# Finding the square that refutes an approximate density matrix: the out-of-plane π electrons of the molecule C=C=C=C(C)O with its C3–C4 bond stretched to 1.70 Å

The molecule C₅H₆O (SMILES C=C=C=C(C)O, with its heavy atoms numbered from the left), with its C3–C4 bond stretched from 1.32 to 1.70 Å. Bond lengths in Å: C1–C2 1.31. We keep 6 electrons in 5 delocalized RHF/6-31G* orbitals, named by their main parts, and freeze the other 38. Filled in the mean field: 1 = p(C4) + p(O), 2 = p(C1) + p(C2) + p(C3), 3 = p(C1) − p(C3) − p(C4) + p(O). Empty: 4 = p(C1) − p(C2) − p(C3) + p(C4), 5 = p(C1) − p(C2) + p(C3) − p(C4). Only the repulsion integrals that round to at least 30 millihartree in size are kept, and the mean field of the others is included in h.

H = Σ h_pq E_pq + ½ Σ (pq|rs) (E_pq E_rs − δ_qr E_ps), where E_pq = a†_p↑ a_q↑ + a†_p↓ a_q↓. It is defined by these rounded integrals, in units of 10 millihartree, with h_pq = h_qp and (pq|rs) = (qp|rs) = (rs|pq). Any others are zero.
h11 = −203, h22 = −167, h33 = −151, h44 = −144, h55 = −122, h12 = 7, h13 = −9, h14 = 7, h23 = 10, h24 = 4, h25 = 8, h34 = 9, h35 = 7, h45 = 6
(11|11) = 66, (11|22) = 17, (11|33) = 24, (11|44) = 30, (11|55) = 17, (22|22) = 39, (22|33) = 30, (22|44) = 27, (22|55) = 40, (33|33) = 30, (33|44) = 31, (33|55) = 31, (44|44) = 36, (44|55) = 30, (55|55) = 43
(13|13) = 4, (14|14) = 5, (23|23) = 9, (24|24) = 5, (25|25) = 8, (34|34) = 10, (35|35) = 6, (45|45) = 9
(11|12) = −7, (11|13) = 9, (11|14) = −7, (11|23) = −7, (11|24) = 3, (11|34) = −11, (11|45) = −8, (22|23) = 3, (22|24) = −5, (22|25) = −4, (22|34) = 6, (22|35) = −4, (22|45) = 5, (44|14) = 3, (44|23) = −3, (44|34) = −5, (44|45) = −4, (55|12) = 3, (55|24) = −5, (55|25) = −4, (55|34) = 6, (55|35) = −4, (55|45) = 4
(13|14) = −4, (23|24) = 3, (23|34) = 5, (23|35) = 5, (23|45) = 8, (24|35) = 5, (34|45) = 6, (35|45) = 3

Proved bounds are rounded outwards. Means, estimates and other approximate numbers below are rounded one at a time, so a list of them can miss its exact total in the last digit, and one that shows as zero may just be small.

Several common approximations to the lowest energy E of 6 electrons aren't the energy of any state, so they can fall below E. When one does, its one- and two-electron density matrices must give a negative mean to some operator that is really nonnegative. The aim is to find a simple one, a square |A|² = A†A, since the same squares are what a rigorous lower bound would need.

## A trial state

H is small enough to diagonalize numerically, so we use the ground state and its energy to choose a short trial state, allowing up to six configurations and 20 determinants in all. For an upper bound, mix these configurations, where |22↑↓0⟩ means a†_1↑ a†_1↓ a†_2↑ a†_2↓ a†_3↑ a†_4↓ acting on the vacuum, and so on:
φ1 = |22200⟩
φ2 = |22020⟩
φ3 = |2↑↑↓↓⟩ + |2↑↓↑↓⟩ − 2|2↑↓↓↑⟩ − 2|2↓↑↑↓⟩ + |2↓↑↓↑⟩ + |2↓↓↑↑⟩
φ4 = |20202⟩
φ5 = |22↑↓0⟩ − |22↓↑0⟩
φ6 = |22↑0↓⟩ − |22↓0↑⟩
The determinant |22200⟩ has the energy −2·203 − 2·167 − 2·151 + 66 + 39 + 30 + 4·17 + 4·24 + 4·30 − 2·4 − 2·9 = −649. By the Slater–Condon rules, the lower triangle of ⟨φi|H + 649|φj⟩ is
φ1: 0
φ2: 10, 38
φ3: −30, 48, 930
φ4: 8, 0, 48, 104
φ5: 0, −10, 30, 0, 54
φ6: −2, 12, 30, 0, 0, 94
Take ψ = 100 φ1 − 31 φ2 + 5 φ3 − 10 φ4 − 7 φ5 + 4 φ6. Then ⟨ψ|H + 649|ψ⟩ = −63178 and ⟨ψ|ψ⟩ = 11491, so E ≤ −649 − 63178/11491 ≤ −654.49.

## Three approximations

For each excited configuration φk, let v be its matrix element with φ1, d its diagonal element in the matrix above, and s = ⟨φk|φk⟩. Second-order (Epstein–Nesbet) perturbation theory gives it the amplitude −v/d and lowers the energy by v²/d. Treating the excitations as independent solves each 2 × 2 problem with φ1 exactly, which lowers the energy by √((d/2s)² + v²/s) − d/2s. The coupled electron pair approximation CEPA(0) keeps the couplings between the excitations, and solves Σ_l K_kl t_l = −v_k, with K the excited configurations' block of the matrix above. Each excitation then lowers the energy by −v t. We confine all three methods to these configurations, which we picked from the single and double excitations of φ1 in the ground state.

| configuration | v | d | s | second order | independent | CEPA(0) t | −v t |
| --- | --- | --- | --- | --- | --- | --- | --- |
| φ2 | 10 | 38 | 1 | 2.63 | 2.47 | −0.381 | 3.81 |
| φ3 | −30 | 930 | 12 | 0.97 | 0.96 | 0.059 | 1.77 |
| φ4 | 8 | 104 | 1 | 0.62 | 0.61 | −0.104 | 0.83 |
| φ5 | 0 | 54 | 2 | 0.00 | 0.00 | −0.103 | 0.00 |
| φ6 | −2 | 94 | 2 | 0.04 | 0.04 | 0.051 | 0.10 |

The energies are about −653.26 from second-order perturbation theory, −653.08 from independent excitations and −655.51 from CEPA(0). Diagonalizing gives E ≈ −655.07 (computed, not proved), so one of them is too low. Consider CEPA(0).

## Its density matrices

The linear equations make ⟨u|H − E₁|u⟩ stationary, for u = φ1 + Σ t φ and E₁ the energy of φ1, and its value is then Σ v t. So the method's energy is Σ w ⟨u|H|u⟩ for these unnormalized vectors u and weights w, with the amplitudes rounded:
u1 = φ1 − 0.381 φ2 + 0.059 φ3 − 0.104 φ4 − 0.103 φ5 + 0.051 φ6, with w = 1
u2 = φ1, with w = −0.224169
The last weight makes Σ w ⟨u|u⟩ = 1. With these rounded amplitudes, taking the means of all one- and two-electron operators by the same rule gives the energy −655.51 and the occupations (2.000, 1.937, 1.641, 0.353, 0.069), after rounding. Only φ1 has a negative weight. So a square can be negative only if it is smaller on u1 than on φ1, for their lengths.

## The search

Let P_pp = a_p↓ a_p↑ and P_pq = a_q↓ a_p↑ + a_p↓ a_q↑ remove singlet pairs, let R_pq = (√2 a_q↑ a_p↑, a_q↓ a_p↑ + a_q↑ a_p↓, √2 a_q↓ a_p↓) remove a triplet pair, and let S_pq = ½ a_p† σ a_q, with σ the Pauli matrices. Write P12 for P_pq with p = 1 and q = 2, and so on, and sum a vector's square over its components. Squares of the P and R make up the D condition, those of their adjoints the Q condition, and those of the E and S the G condition. In each of the six types P, R, P†, R†, E and S, start from an operator A that annihilates φ1, and an operator B that takes φ1, or another configuration, to the same place as A takes an excited configuration. The mean of |A + cB|² is least at c = −⟨A†B⟩/⟨B†B⟩, where it is ⟨A†A⟩ − ⟨A†B⟩²/⟨B†B⟩. To find such pairs, compute these means for every A that annihilates φ1 and every B of its type that doesn't, apart from the E_pp and S_pp.

Of the 58 pairs with |⟨A†B⟩| > 0.02 and ⟨B†B⟩ > 0.1, the table has the eight with the largest ⟨A†B⟩²/⟨B†B⟩, taking at most two of each type.

| A | B | ⟨A†A⟩ | ⟨A†B⟩ | ⟨B†B⟩ | least mean |
| --- | --- | --- | --- | --- | --- |
| P44 | P33 | 0.14516 | −0.38100 | 0.78665 | −0.0394 |
| P45 | P23 | 0.0627 | −0.3540 | 1.6407 | −0.0137 |
| R24 | R23 | 0.9555 | −0.3825 | 4.7551 | 0.9247 |
| P23† | P45† | 0.0627 | −0.3540 | 1.6407 | −0.0137 |
| P33† | P44† | 0.14516 | −0.38100 | 0.79185 | −0.0382 |
| E24 | E53 | 0.06266 | −0.35400 | 1.64594 | −0.0135 |
| E34 | E43 | 0.33276 | −0.76200 | 1.62093 | −0.0255 |
| S34 | S43 | 0.2386 | 0.5715 | 1.2048 | −0.0325 |

An operator can take part in several excitations, and then it needs a partner for each. So in each type, take up to ten operators from the leading pairs, and try every set of two to four of them that has an A and a B and is connected by means above 0.02 in size. The best set is the one whose matrix of means ⟨X†Y⟩ has the lowest eigenvalue, after a penalty for each extra operator. Of the 213 sets tried, here is the best in each type, unless it has only two operators, with the lower triangle of its matrix of means.

For moving an electron with a spin matrix:
S34: 0.2386
S43: 0.5715, 1.2048
S52: 0.1770, 0.0858, 1.4381
Before rounding, its lowest eigenvalue is about −0.0372.

## A negative square

Among the best sets of each type, the most negative eigenvalue is about −0.0372, and comes from moving an electron with a spin matrix. Rounding its eigenvector gives the square
|S34 − 0.45 S43 − 0.09 S52|²
Its matrix elements ⟨u|·|u⟩ in u1 and u2 are about 0.025798 and 0.315900. With their weights these add up to about −0.04502, and exact arithmetic confirms that the sum is negative. In ψ, which is a real state, the same square has the mean 0.03700.

## Result

So it is proved that no state, pure or mixed, has these density matrices: they break the G condition. The lowest eigenvalues of the whole D, Q and G matrices, in these operators, are about −0.0409, −0.0397 and −0.0740. Imposing all three conditions and minimizing gives a lower bound of about −655.45 (computed, not proved), which rules out the approximate energy too, by 0.06.

# The same method for the out-of-plane π electrons of the molecule C=C=C=C(C)O with its C3–C4 bond stretched to 2.75 Å

The molecule C₅H₆O (SMILES C=C=C=C(C)O, with its heavy atoms numbered from the left), with its C3–C4 bond stretched from 1.32 to 2.75 Å. Bond lengths in Å: C1–C2 1.31; C2–C3 1.26. We keep 6 electrons in 5 delocalized RHF/6-31G* orbitals, named by their main parts, and freeze the other 38. Filled in the mean field: 1 = p(C4) + p(O), 2 = p(C1) + p(C2) + p(C3), 3 = p(C1) − p(C3). Empty: 4 = p(C4) − p(O), 5 = p(C1) − p(C2) + p(C3).

H = Σ h_pq E_pq + ½ Σ (pq|rs) (E_pq E_rs − δ_qr E_ps), where E_pq = a†_p↑ a_q↑ + a†_p↓ a_q↓. It is defined by these rounded integrals, in units of 10 millihartree, with h_pq = h_qp and (pq|rs) = (qp|rs) = (rs|pq). Any others are zero.
h11 = −175, h22 = −173, h33 = −144, h44 = −114, h55 = −128, h14 = 9, h23 = 5, h24 = 1, h25 = 9, h34 = −1, h35 = 6, h45 = −1
(11|11) = 69, (11|22) = 12, (11|33) = 11, (11|44) = 41, (11|55) = 11, (22|22) = 43, (22|33) = 36, (22|44) = 14, (22|55) = 44, (33|33) = 37, (33|44) = 14, (33|55) = 37, (44|44) = 57, (44|55) = 14, (55|55) = 47
(14|14) = 8, (23|23) = 10, (25|25) = 10, (35|35) = 10
(11|12) = −1, (11|13) = 1, (11|14) = −12, (11|15) = 1, (11|23) = −2, (11|25) = 1, (11|34) = −2, (11|35) = −2, (11|45) = −2, (22|14) = 1, (22|23) = −2, (22|24) = −1, (22|25) = −6, (22|34) = 1, (22|35) = −3, (22|45) = 2, (33|14) = 1, (33|23) = 1, (33|25) = 2, (33|34) = 2, (33|35) = 2, (33|45) = 1, (44|14) = 5, (44|23) = −3, (44|25) = 1, (44|34) = −2, (44|35) = −3, (44|45) = −3, (55|14) = 1, (55|24) = −1, (55|25) = −6, (55|34) = 1, (55|35) = −1, (55|45) = 2
(23|24) = 1, (23|25) = −2, (23|34) = 1, (23|35) = 9, (23|45) = 1, (24|25) = 1, (24|35) = 1, (25|45) = −1, (34|35) = 1, (35|45) = 1

Several common approximations to the lowest energy E of 6 electrons aren't the energy of any state, so they can fall below E.

## A trial state

H is small enough to diagonalize numerically, so we use the ground state and its energy to choose a short trial state, allowing up to six configurations and 20 determinants in all. For an upper bound, mix these configurations, where |22↑↓0⟩ means a†_1↑ a†_1↓ a†_2↑ a†_2↓ a†_3↑ a†_4↓ acting on the vacuum, and so on:
φ1 = |22200⟩
φ2 = |22002⟩
φ3 = |20202⟩
φ4 = |02220⟩
φ5 = |22↑↓0⟩ − |22↓↑0⟩
φ6 = |202↑↓⟩ − |202↓↑⟩
The determinant |22200⟩ has the energy −2·175 − 2·173 − 2·144 + 69 + 43 + 37 + 4·12 + 4·11 + 4·36 − 2·10 = −619. By the Slater–Condon rules, the lower triangle of ⟨φi|H + 619|φj⟩ is
φ1: 0
φ2: 10, 74
φ3: 10, 10, 94
φ4: 8, 0, 0, 130
φ5: −4, 2, 0, 0, 50
φ6: 2, 0, −4, 0, 4, 182
Take ψ = 100 φ1 − 12 φ2 − 9 φ3 − 6 φ4 + 8 φ5 − φ6. Then ⟨ψ|H + 619|ψ⟩ = −30428 and ⟨ψ|ψ⟩ = 10391, so E ≤ −619 − 30428/10391 ≤ −621.92.

## Three approximations

| configuration | v | d | s | second order | independent | CEPA(0) t | −v t |
| --- | --- | --- | --- | --- | --- | --- | --- |
| φ2 | 10 | 74 | 1 | 1.351 | 1.328 | −0.1248 | 1.248 |
| φ3 | 10 | 94 | 1 | 1.064 | 1.052 | −0.0937 | 0.937 |
| φ4 | 8 | 130 | 1 | 0.492 | 0.490 | −0.0615 | 0.492 |
| φ5 | −4 | 50 | 2 | 0.320 | 0.316 | 0.0862 | 0.345 |
| φ6 | 2 | 182 | 2 | 0.022 | 0.022 | −0.015 | 0.030 |

The energies are about −622.25 from second-order perturbation theory, −622.21 from independent excitations and −622.05 from CEPA(0). Diagonalizing gives E ≈ −622.07 (computed, not proved), so two of them are too low. Consider second-order perturbation theory.

## Its density matrices

For u = φ1 + t φk, and E₁ the energy of φ1, ⟨u|H − E₁|u⟩ is 2tv + t²d, which is −v²/d at t = −v/d. So the method's energy is Σ w ⟨u|H|u⟩ for these unnormalized vectors u and weights w, with the amplitudes rounded:
u1 = φ1 − 0.135 φ2, with w = 1
u2 = φ1 − 0.106 φ3, with w = 1
u3 = φ1 − 0.062 φ4, with w = 1
u4 = φ1 + 0.08 φ5, with w = 1
u5 = φ1 − 0.011 φ6, with w = 1
u6 = φ1, with w = −4.046347
With these rounded amplitudes, taking the means of all one- and two-electron operators by the same rule gives the energy −622.25 and the occupations (1.992, 1.977, 1.951, 0.021, 0.059), after rounding. Only φ1 has a negative weight. So a square can be negative only if it is smaller on the other vectors, taken together, than on φ1, for their lengths.

## The search

Of the 30 pairs with |⟨A†B⟩| > 0.02 and ⟨B†B⟩ > 0.1, the table has the eight with the largest ⟨A†B⟩²/⟨B†B⟩, taking at most two of each type.

| A | B | ⟨A†A⟩ | ⟨A†B⟩ | ⟨B†B⟩ | least mean |
| --- | --- | --- | --- | --- | --- |
| P34 | P33 | 0.0335 | 0.1600 | 0.9690 | 0.0071 |
| R14 | R13 | 0.0391 | 0.4800 | 5.8292 | −0.0004 |
| R24 | R23 | 0.06146 | 0.48000 | 5.78338 | 0.0216 |
| P34† | P44† | 0.06205 | −0.16000 | 0.98311 | 0.0360 |
| R35† | R45† | 0.0384 | −0.4800 | 5.7603 | −0.0016 |
| E25 | E52 | 0.02271 | −0.21200 | 1.94059 | −0.0004 |
| E35 | E53 | 0.03645 | −0.27000 | 1.92804 | −0.0014 |
| S35 | S53 | 0.02734 | 0.20250 | 1.44603 | −0.0010 |

Of the 44 sets tried, here is the best in each type, unless it has only two operators, with the lower triangle of its matrix of means.

For removing a singlet pair:
P55: 0.0295
P34: 0.0000, 0.0335
P22: −0.1060, 0.0000, 0.9885
P33: −0.1350, 0.1600, 0.0000, 0.9690
Before rounding, its lowest eigenvalue is about −0.0185.

For adding a singlet pair:
P22†: 0.0115
P33†: 0.0000, 0.0182
P55†: −0.1060, −0.1350, 0.9703
Before rounding, its lowest eigenvalue is about −0.0146.

For moving an electron:
E35: 0.0365
E54: 0.0000, 0.0210
E53: −0.2700, 0.1600, 1.9280
Before rounding, its lowest eigenvalue is about −0.0192.

For moving an electron with a spin matrix:
S35: 0.0273
S54: 0.0000, 0.0154
S53: 0.2025, 0.1200, 1.4460
Before rounding, its lowest eigenvalue is about −0.0145.

## A negative square

Among the best sets of each type, the most negative eigenvalue is about −0.0192, and comes from moving an electron. Rounding its eigenvector gives the square
|E35 − 0.82 E54 + 0.21 E53|²
Its matrix elements ⟨u|·|u⟩ in u1, u2, u3, u4, u5 and u6 are about 0.011250, 0.088200, 0.093708, 0.042267, 0.088536 and 0.088200. With their weights these add up to about −0.03293, and exact arithmetic confirms that the sum is negative. In ψ, which is a real state, the same square has the mean 0.00692.

## Result

So it is proved that no state, pure or mixed, has these density matrices: they break the G condition. The lowest eigenvalues of the whole D, Q and G matrices, in these operators, are about −0.0187, −0.0149 and −0.0192. Imposing all three conditions and minimizing gives a lower bound of about −622.10 (computed, not proved), which rules out the approximate energy too, by 0.15.

# The same method for one N=O bond and two lone pairs of nitroxyl with its O–N–H angle at 75°

Nitroxyl (HNO, SMILES N=O), with its O–N–H angle set to 75°. It lies in the xy plane. Bond lengths in Å: N–O 1.20. We keep 8 electrons in 6 localized RHF/6-31G orbitals, and freeze the other 8. Filled in the mean field: 1 = σ(N–O), 2 = sp(N), 3 = πz(N–O), 4 = p(O). Empty: 5 = πz*(N–O), 6 = σ*(N–O). Only the repulsion integrals that round to at least 30 millihartree in size are kept, and the mean field of the others is included in h.

H = Σ h_pq E_pq + ½ Σ (pq|rs) (E_pq E_rs − δ_qr E_ps), where E_pq = a†_p↑ a_q↑ + a†_p↓ a_q↓. It is defined by these rounded integrals, in units of 10 millihartree, with h_pq = h_qp and (pq|rs) = (qp|rs) = (rs|pq). Any others are zero.
h11 = −570, h22 = −405, h33 = −436, h44 = −448, h55 = −413, h66 = −411, h12 = −16, h14 = −1, h16 = 18, h24 = 8, h26 = −27, h35 = 21
(11|11) = 90, (11|22) = 51, (11|33) = 62, (11|44) = 66, (11|55) = 62, (11|66) = 79, (22|22) = 80, (22|33) = 45, (22|44) = 33, (22|55) = 55, (22|66) = 55, (33|33) = 56, (33|44) = 57, (33|55) = 56, (33|66) = 59, (44|44) = 82, (44|55) = 53, (44|66) = 62, (55|55) = 61, (55|66) = 62, (66|66) = 76
(13|13) = 6, (14|14) = 5, (15|15) = 3, (16|16) = 20, (23|23) = 3, (25|25) = 7, (26|26) = 5, (35|35) = 19, (36|36) = 3, (46|46) = 3, (56|56) = 4
(11|16) = −4, (11|26) = 7, (11|35) = −4, (22|16) = 14, (22|26) = −3, (22|35) = 16, (33|16) = −5, (33|26) = 4, (33|35) = −6, (44|16) = −18, (44|26) = 6, (44|35) = −18, (66|26) = 4
(12|16) = 3, (13|25) = 3, (13|56) = 4, (14|46) = −4, (15|36) = 3, (16|35) = 15, (23|25) = 5, (26|35) = −3

Several common approximations to the lowest energy E of 8 electrons aren't the energy of any state, so they can fall below E.

## A trial state

H is small enough to diagonalize numerically, so we use the ground state and its energy to choose a short trial state, allowing up to six configurations and 20 determinants in all. For an upper bound, mix these configurations, where |22↑2↓0⟩ means a†_1↑ a†_1↓ a†_2↑ a†_2↓ a†_3↑ a†_4↑ a†_4↓ a†_5↓ acting on the vacuum, and so on:
φ1 = |222200⟩
φ2 = |220220⟩
φ3 = |↑2↑2↓↓⟩ − 2|↑2↓2↑↓⟩ + |↑2↓2↓↑⟩ + |↓2↑2↑↓⟩ − 2|↓2↑2↓↑⟩ + |↓2↓2↑↑⟩
φ4 = |022202⟩
φ5 = |202220⟩
φ6 = |22↑2↓0⟩ − |22↓2↑0⟩
The determinant |222200⟩ has the energy −2·570 − 2·405 − 2·436 − 2·448 + 90 + 80 + 56 + 82 + 4·51 + 4·62 + 4·66 + 4·45 + 4·33 + 4·57 − 2·6 − 2·5 − 2·3 = −2182. By the Slater–Condon rules, the lower triangle of ⟨φi|H + 2182|φj⟩ is
φ1: 0
φ2: 19, 73
φ3: 90, 66, 2442
φ4: 20, 0, 66, 292
φ5: 7, 3, 0, 0, 95
φ6: −4, 8, 30, 0, −10, 106
Take ψ = 100 φ1 − 21 φ2 − 3 φ3 − 6 φ4 − 6 φ5 + 5 φ6. Then ⟨ψ|H + 2182|ψ⟩ = −89979 and ⟨ψ|ψ⟩ = 10671, so E ≤ −2182 − 89979/10671 ≤ −2190.43.

## Three approximations

| configuration | v | d | s | second order | independent | CEPA(0) t | −v t |
| --- | --- | --- | --- | --- | --- | --- | --- |
| φ2 | 19 | 73 | 1 | 4.945 | 4.649 | −0.2375 | 4.513 |
| φ3 | 90 | 2442 | 12 | 3.317 | 3.265 | −0.02948 | 2.653 |
| φ4 | 20 | 292 | 1 | 1.370 | 1.363 | −0.06183 | 1.237 |
| φ5 | 7 | 95 | 1 | 0.516 | 0.513 | −0.060 | 0.420 |
| φ6 | −4 | 106 | 2 | 0.151 | 0.151 | 0.0583 | 0.233 |

The energies are about −2192.30 from second-order perturbation theory, −2191.94 from independent excitations and −2191.06 from CEPA(0). Diagonalizing gives E ≈ −2191.22 (computed, not proved), so two of them are too low. Consider second-order perturbation theory.

## Its density matrices

For u = φ1 + t φk, and E₁ the energy of φ1, ⟨u|H − E₁|u⟩ is 2tv + t²d, which is −v²/d at t = −v/d. So the method's energy is Σ w ⟨u|H|u⟩ for these unnormalized vectors u and weights w, with the amplitudes rounded:
u1 = φ1 − 0.26 φ2, with w = 1
u2 = φ1 − 0.037 φ3, with w = 1
u3 = φ1 − 0.068 φ4, with w = 1
u4 = φ1 − 0.074 φ5, with w = 1
u5 = φ1 + 0.038 φ6, with w = 1
u6 = φ1, with w = −4.097016
With these rounded amplitudes, taking the means of all one- and two-electron operators by the same rule gives the energy −2192.30 and the occupations (1.974, 1.989, 1.845, 2.000, 0.165, 0.026), after rounding. Only φ1 has a negative weight. So a square can be negative only if it is smaller on the other vectors, taken together, than on φ1, for their lengths.

## The search

Of the 40 pairs with |⟨A†B⟩| > 0.02 and ⟨B†B⟩ > 0.1, the table has the eight with the largest ⟨A†B⟩²/⟨B†B⟩, taking at most two of each type.

| A | B | ⟨A†A⟩ | ⟨A†B⟩ | ⟨B†B⟩ | least mean |
| --- | --- | --- | --- | --- | --- |
| P55 | P33 | 0.07308 | −0.26000 | 0.91308 | −0.0010 |
| P56 | P13 | 0.0246 | −0.2220 | 1.8445 | −0.0021 |
| P13† | P56† | 0.02464 | −0.22200 | 1.83350 | −0.0022 |
| P33† | P55† | 0.0676 | −0.2600 | 0.9076 | −0.0069 |
| R36† | R56† | 0.44712 | −0.22800 | 5.43478 | 0.4376 |
| E16 | E53 | 0.0339 | −0.2220 | 1.8456 | 0.0072 |
| E35 | E53 | 0.1656 | −0.5200 | 1.8456 | 0.0191 |
| S35 | S53 | 0.1035 | 0.3900 | 1.3635 | −0.0081 |

Of the 52 sets tried, here is the best in each type, unless it has only two operators, with the lower triangle of its matrix of means.

For removing a singlet pair:
P55: 0.0731
P35: 0.0000, 0.0414
P22: −0.0740, 0.0000, 0.9945
P33: −0.2600, 0.0760, 0.0000, 0.9131
Before rounding, its lowest eigenvalue is about −0.0144.

For adding a singlet pair:
P22†: 0.0055
P33†: 0.0000, 0.0676
P35†: 0.0000, 0.0000, 0.0304
P55†: −0.0740, −0.2600, −0.0760, 0.9076
Before rounding, its lowest eigenvalue is about −0.0304.

For moving an electron:
E16: 0.0339
E35: 0.0000, 0.1656
E53: −0.2220, −0.5200, 1.8456
E61: −0.1360, −0.2220, 0.0000, 1.9825
Before rounding, its lowest eigenvalue is about −0.0747.

For moving an electron with a spin matrix:
S16: 0.0090
S35: 0.0000, 0.1035
S53: 0.0555, 0.3900, 1.3635
S61: 0.1020, 0.0555, 0.0000, 1.4705
Before rounding, its lowest eigenvalue is about −0.0240.

## A negative square

Among the best sets of each type, the most negative eigenvalue is about −0.0747, and comes from moving an electron. Rounding its eigenvector gives the square
|E16 + 0.99 E35 + 0.38 E53 + 0.17 E61|²
Its matrix elements ⟨u|·|u⟩ in u1, u2, u3, u4, u5 and u6 are about 0.09177, 0.15622, 0.31094, 0.34692, 0.35326 and 0.34660. With their weights these add up to about −0.16092, and exact arithmetic confirms that the sum is negative. In ψ, which is a real state, the same square has the mean 0.03633.

## Result

So it is proved that no state, pure or mixed, has these density matrices: they break the G condition. The lowest eigenvalues of the whole D, Q and G matrices, in these operators, are about −0.0144, −0.0304 and −0.0802. Imposing all three conditions and minimizing gives a lower bound of about −2191.71 (computed, not proved), which rules out the approximate energy too, by 0.59.

# The same method for one N=O bond and two lone pairs of nitroxyl with its O–N–H angle at 155°

Nitroxyl (HNO, SMILES N=O), with its O–N–H angle set to 155°. It lies in the xy plane. Bond lengths in Å: N–O 1.20. We keep 8 electrons in 6 localized RHF/6-31G orbitals, and freeze the other 8. Filled in the mean field: 1 = σ(N–O), 2 = sp(N), 3 = πz(N–O), 4 = p(O). Empty: 5 = πz*(N–O), 6 = σ*(N–O). Only the repulsion integrals that round to at least 20 millihartree in size are kept, and the mean field of the others is included in h.

H = Σ h_pq E_pq + ½ Σ (pq|rs) (E_pq E_rs − δ_qr E_ps), where E_pq = a†_p↑ a_q↑ + a†_p↓ a_q↓. It is defined by these rounded integrals, in units of 10 millihartree, with h_pq = h_qp and (pq|rs) = (qp|rs) = (rs|pq). Any others are zero.
h11 = −565, h22 = −397, h33 = −433, h44 = −443, h55 = −411, h66 = −418, h12 = −13, h14 = 6, h16 = 19, h24 = 16, h26 = −16, h35 = 19
(11|11) = 88, (11|22) = 55, (11|33) = 62, (11|44) = 64, (11|55) = 62, (11|66) = 81, (22|22) = 77, (22|33) = 46, (22|44) = 36, (22|55) = 54, (22|66) = 55, (33|33) = 57, (33|44) = 57, (33|55) = 57, (33|66) = 61, (44|44) = 81, (44|55) = 53, (44|66) = 64, (55|55) = 61, (55|66) = 63, (66|66) = 79
(12|12) = 3, (13|13) = 6, (14|14) = 5, (15|15) = 3, (16|16) = 21, (23|23) = 2, (25|25) = 4, (26|26) = 4, (34|34) = 2, (35|35) = 19, (36|36) = 3, (45|45) = 2, (46|46) = 3, (56|56) = 4
(11|16) = −3, (11|24) = −2, (11|26) = 3, (11|35) = −2, (22|12) = 4, (22|14) = −2, (22|16) = 13, (22|35) = 14, (33|16) = −4, (33|26) = 2, (33|35) = −6, (44|16) = −17, (44|26) = 3, (44|35) = −18, (55|35) = 2, (66|16) = −3, (66|26) = 2, (66|35) = −3
(12|14) = −2, (12|26) = 3, (13|25) = 2, (13|56) = 5, (14|46) = −4, (15|36) = 3, (16|35) = 15, (23|25) = 3, (26|35) = −2, (34|45) = −2

Several common approximations to the lowest energy E of 8 electrons aren't the energy of any state, so they can fall below E.

## A trial state

H is small enough to diagonalize numerically, so we use the ground state and its energy to choose a short trial state, allowing up to six configurations and 20 determinants in all. For an upper bound, mix these configurations, where |22↑2↓0⟩ means a†_1↑ a†_1↓ a†_2↑ a†_2↓ a†_3↑ a†_4↑ a†_4↓ a†_5↓ acting on the vacuum, and so on:
φ1 = |222200⟩
φ2 = |220220⟩
φ3 = |↑2↑2↓↓⟩ − 2|↑2↓2↑↓⟩ + |↑2↓2↓↑⟩ + |↓2↑2↑↓⟩ − 2|↓2↑2↓↑⟩ + |↓2↓2↑↑⟩
φ4 = |022202⟩
φ5 = |202220⟩
φ6 = |22↑2↓0⟩ − |22↓2↑0⟩
The determinant |222200⟩ has the energy −2·565 − 2·397 − 2·433 − 2·443 + 88 + 77 + 57 + 81 + 4·55 + 4·62 + 4·64 + 4·46 + 4·36 + 4·57 − 2·3 − 2·6 − 2·5 − 2·2 − 2·2 = −2129. By the Slater–Condon rules, the lower triangle of ⟨φi|H + 2129|φj⟩ is
φ1: 0
φ2: 19, 66
φ3: 90, 60, 2400
φ4: 21, 0, 60, 289
φ5: 4, 2, 0, 0, 58
φ6: 0, 16, 30, 0, −6, 100
Take ψ = 100 φ1 − 24 φ2 − 3 φ3 − 6 φ4 − 5 φ5 + 4 φ6. Then ⟨ψ|H + 2129|ψ⟩ = −93602 and ⟨ψ|ψ⟩ = 10777, so E ≤ −2129 − 93602/10777 ≤ −2137.68.

## Three approximations

| configuration | v | d | s | second order | independent | CEPA(0) t | −v t |
| --- | --- | --- | --- | --- | --- | --- | --- |
| φ2 | 19 | 66 | 1 | 5.470 | 5.079 | −0.271133 | 5.152 |
| φ3 | 90 | 2400 | 12 | 3.375 | 3.320 | −0.02967 | 2.670 |
| φ4 | 21 | 289 | 1 | 1.526 | 1.518 | −0.0665 | 1.397 |
| φ5 | 4 | 58 | 1 | 0.276 | 0.275 | −0.0545 | 0.218 |
| φ6 | 0 | 100 | 2 | 0.000 | 0.000 | 0.049 | 0.000 |

The energies are about −2139.65 from second-order perturbation theory, −2139.19 from independent excitations and −2138.44 from CEPA(0). Diagonalizing gives E ≈ −2138.50 (computed, not proved), so two of them are too low. Consider second-order perturbation theory.

## Its density matrices

For u = φ1 + t φk, and E₁ the energy of φ1, ⟨u|H − E₁|u⟩ is 2tv + t²d, which is −v²/d at t = −v/d. So the method's energy is Σ w ⟨u|H|u⟩ for these unnormalized vectors u and weights w, with the amplitudes rounded:
u1 = φ1 − 0.288 φ2, with w = 1
u2 = φ1 − 0.038 φ3, with w = 1
u3 = φ1 − 0.073 φ4, with w = 1
u4 = φ1 − 0.069 φ5, with w = 1
u5 = φ1, with w = −3.110362
With these rounded amplitudes, taking the means of all one- and two-electron operators by the same rule gives the energy −2139.65 and the occupations (1.972, 1.990, 1.817, 2.000, 0.193, 0.028), after rounding. Only φ1 has a negative weight. So a square can be negative only if it is smaller on the other vectors, taken together, than on φ1, for their lengths.

## The search

Of the 22 pairs with |⟨A†B⟩| > 0.02 and ⟨B†B⟩ > 0.1, the table has the eight with the largest ⟨A†B⟩²/⟨B†B⟩, taking at most two of each type.

| A | B | ⟨A†A⟩ | ⟨A†B⟩ | ⟨B†B⟩ | least mean |
| --- | --- | --- | --- | --- | --- |
| P55 | P33 | 0.0877 | −0.2880 | 0.8997 | −0.0045 |
| P56 | P13 | 0.02599 | −0.22800 | 1.81479 | −0.0027 |
| P13† | P56† | 0.0260 | −0.2280 | 1.8053 | −0.0028 |
| P33† | P55† | 0.08294 | −0.28800 | 0.89497 | −0.0097 |
| R13† | R56† | 0.00866 | 0.22800 | 5.34649 | −0.0011 |
| E16 | E53 | 0.03665 | −0.22800 | 1.81593 | 0.0080 |
| E35 | E53 | 0.1919 | −0.5760 | 1.8159 | 0.0092 |
| S35 | S53 | 0.1266 | 0.4320 | 1.3446 | −0.0122 |

Of the 34 sets tried, here is the best in each type, unless it has only two operators, with the lower triangle of its matrix of means.

For removing a singlet pair:
P55: 0.0877
P22: −0.0690, 0.9952
P33: −0.2880, 0.0000, 0.8997
Before rounding, its lowest eigenvalue is about −0.0084.

For adding a singlet pair:
P22†: 0.0048
P33†: 0.0000, 0.0829
P55†: −0.0690, −0.2880, 0.8950
Before rounding, its lowest eigenvalue is about −0.0256.

For moving an electron:
E16: 0.0367
E35: 0.0000, 0.1919
E53: −0.2280, −0.5760, 1.8159
E61: −0.1460, −0.2280, 0.0000, 1.9807
Before rounding, its lowest eigenvalue is about −0.0892.

For moving an electron with a spin matrix:
S16: 0.0102
S35: 0.0000, 0.1266
S53: 0.0570, 0.4320, 1.3446
S61: 0.1095, 0.0570, 0.0000, 1.4682
Before rounding, its lowest eigenvalue is about −0.0287.

## A negative square

Among the best sets of each type, the most negative eigenvalue is about −0.0892, and comes from moving an electron. Rounding its eigenvector gives the square
|0.96 E16 + E35 + 0.42 E53 + 0.18 E61|²
Its matrix elements ⟨u|·|u⟩ in u1, u2, u3, u4 and u5 are about 0.105023, 0.207034, 0.378845, 0.417909 and 0.417600. With their weights these add up to about −0.19008, and exact arithmetic confirms that the sum is negative. In ψ, which is a real state, the same square has the mean 0.04089.

## Result

So it is proved that no state, pure or mixed, has these density matrices: they break the G condition. The lowest eigenvalues of the whole D, Q and G matrices, in these operators, are about −0.0084, −0.0256 and −0.0892. Imposing all three conditions and minimizing gives a lower bound of about −2139.32 (computed, not proved), which rules out the approximate energy too, by 0.33.